A lower bound from overlapping impurity models for a C₂₂H₁₆ hydrocarbon with four hexagons in the Hubbard model

The molecule is C₂₂H₁₆, with the SMILES C=Cc1ccc(C=C)c2c3ccccc3c3ccccc3c12. Its 22 carbons, numbered in that order, have one π orbital each, and the 25 bonds are 1–2–…–8, 9–10–…–22, 3–22, 6–9, 9–22, 10–15 and 16–21. The Hamiltonian is H = −t Σ hᵢⱼ + U Σ nᵢ↑nᵢ↓, where hᵢⱼ = Σσ (c†ᵢσ cⱼσ + h.c.) hops along a bond. Here t = 1 and U = 2, so energies are in units of t.

We bound E₀, the lowest energy of this finite lattice model with 22 π electrons, by writing H as small impurity models plus free electrons.

Bounds are rounded outwards (lower ones down, upper ones up). Gaps and their percentages come from the printed numbers.

The Hückel levels are ±2.574, ±2.107, ±1.990, ±1.677, ±1.392, ±1.298, ±1.125, ±1, ±0.780, ±0.669 and ±0.469, so 22 free electrons close a shell below a gap of 0.938. The best determinant found, which breaks spin symmetry with |n↑ − n↓| up to 0.31, gives −19.165 and a matrix-product state of bond dimension 320 gives E₀ ≤ −20.596. The difference, 1.431, serves as the correlation energy.

Let P be the spin-summed density matrix of free electrons at a temperature τ. For τ = 0.5, the best of seven tried for single atoms, the chemical potential is 0.00 and the occupations, each rounded from its full value, are 1.99, 1.97, 1.96, 1.93, 1.88, 1.86, 1.81, 1.76, 1.65, 1.58, 1.44, 0.56, 0.42, 0.35, 0.24, 0.19, 0.14, 0.12, 0.07, 0.04, 0.03 and 0.01. In P, atom i is tied to just one other orbital, its bath fᵢ ∝ Σ Pᵢⱼcⱼ over j ≠ i. Since 2n↑n↓ = (n − 1)² + (n − 1), we take from H, for each atom, the two-orbital piece (nᵢ − 1)² − vΣσ(c†ᵢσfᵢσ + h.c.), with fᵢ normalized. What remains has no interaction, and the lowest energies of all the parts add up to a lower bound, although the fᵢ overlap. A piece's lowest energy is 0.5 − √(0.25 + 4v²). Below, fᵢ is row i of 100P, rounded and without its smallest entries, for the first of the equivalent atoms; v is tuned; and the slack is the piece's mean in the symmetry-averaged trial state less its bound.

atoms | fᵢ ∝ | v | energy ≥ | slack
1, 8 | 67c₂ − 10c₄ − 9c₂₂ + 3c₆ | 0.33 | −0.3281 | 0.043
2, 7 | 67c₁ + 48c₃ − 7c₅ − 6c₂₁ − 5c₉ | 0.63 | −0.8556 | 0.049
3, 6 | 51c₄ + 48c₂ + 46c₂₂ − 12c₆ − 6c₂₀ − 5c₁₆ + 3c₈ − 3c₁₀ | 0.46 | −0.5471 | 0.089
4, 5 | 59c₅ + 51c₃ − 14c₉ − 10c₁ − 7c₇ − 5c₂₁ + 3c₁₅ | 0.5 | −0.6181 | 0.059
9, 22 | 49c₂₂ + 46c₆ + 46c₁₀ − 14c₄ − 11c₁₆ − 9c₈ − 6c₁₂ − 6c₂₀ − 5c₂ + 4c₁₈ − 3c₁₄ | 0.49 | −0.6002 | 0.072
10, 21 | 52c₁₁ + 47c₁₅ + 46c₉ − 15c₁₃ − 11c₂₁ − 6c₇ − 6c₁₇ − 5c₅ − 3c₃ + 3c₁₉ | 0.57 | −0.7449 | 0.062
11, 20 | 58c₁₂ + 52c₁₀ − 17c₁₄ − 6c₆ − 6c₂₂ − 3c₁₆ | 0.46 | −0.5471 | 0.064
12, 19 | 58c₁₁ + 57c₁₃ − 15c₁₅ − 6c₉ + 3c₁₇ + 3c₂₁ | 0.5 | −0.6181 | 0.057
13, 18 | 58c₁₄ + 57c₁₂ − 15c₁₀ − 6c₁₆ + 4c₂₂ | 0.47 | −0.5648 | 0.050
14, 17 | 58c₁₃ + 52c₁₅ − 17c₁₁ − 8c₁₇ − 6c₂₁ − 3c₉ + 3c₁₉ | 0.47 | −0.5648 | 0.058
15, 16 | 52c₁₄ + 47c₁₀ + 45c₁₆ − 15c₁₂ − 11c₂₂ − 6c₁₈ − 5c₆ + 3c₄ − 3c₂₀ | 0.49 | −0.6002 | 0.074

The 22 pieces add up to at least −13.178. H's one-body matrix less theirs has eigenvalues e = ±1.419, ±0.947, ±0.831, ±0.523, ±0.341, ±0.284, ±0.149, ±0.070, ±0.024, ±0.020 and ±0.002, and the remainder is Σ e(n − 1) over those orbitals. With 22 electrons Σ e(n − 1) is at least −9.220, so E₀ ≥ −9.22 − 13.178 = −22.398. The 22 pieces' slacks add up to 1.354, which is 75% of the 1.802 between this and the upper bound. The pieces take so much hopping that the gap at the Fermi level shrinks from 0.938 to almost nothing in the remainder.

With P unrounded, τ sets how far the baths reach. A piece can also be a bond with its baths (orthogonalized to it and each other), any one-body terms and tuned shares of U. Each bound is found and verified in about 0.2 s for atoms and 1.1 s for bonds, and gaps are shares of the correlation energy.

τ | neighbours' share of Σ Pᵢⱼ², i ≠ j | E₀ ≥ from 22 atoms | gap | E₀ ≥ from 25 bonds | gap
0.1 | 86% | −23.180 | 181% | −21.513 | 64%
0.2 | 88% | −22.920 | 162% | −21.470 | 61%
0.3 | 91% | −22.615 | 141% | −21.403 | 56%
0.5 | 95% | −22.355 | 123% | −21.311 | 50%
0.7 | 97% | −22.419 | 127% | −21.271 | 47%
1 | 99% | −22.680 | 146% | −21.338 | 52%
2 | 99.9% | −23.229 | 184% | −21.595 | 70%

Without baths, the bounds and gaps are −30.162 (668%) for atoms, −27.179 (460%) for bonds, −24.018 (239%) for triples and −22.304 (119%) for connected sets of four. At best, −21.271 ≤ E₀ ≤ −20.596. At other U, the best of those temperatures give:

U | best determinant | E₀ ≤ | τ | E₀ ≥ from atoms | gap | τ | E₀ ≥ from bonds | gap
4 | −11.519 | −14.114 | 1 | −17.388 | 126% | 1 | −15.287 | 45%
8 | −6.114 | −7.939 | 2 | −11.274 | 183% | 2 | −9.018 | 59%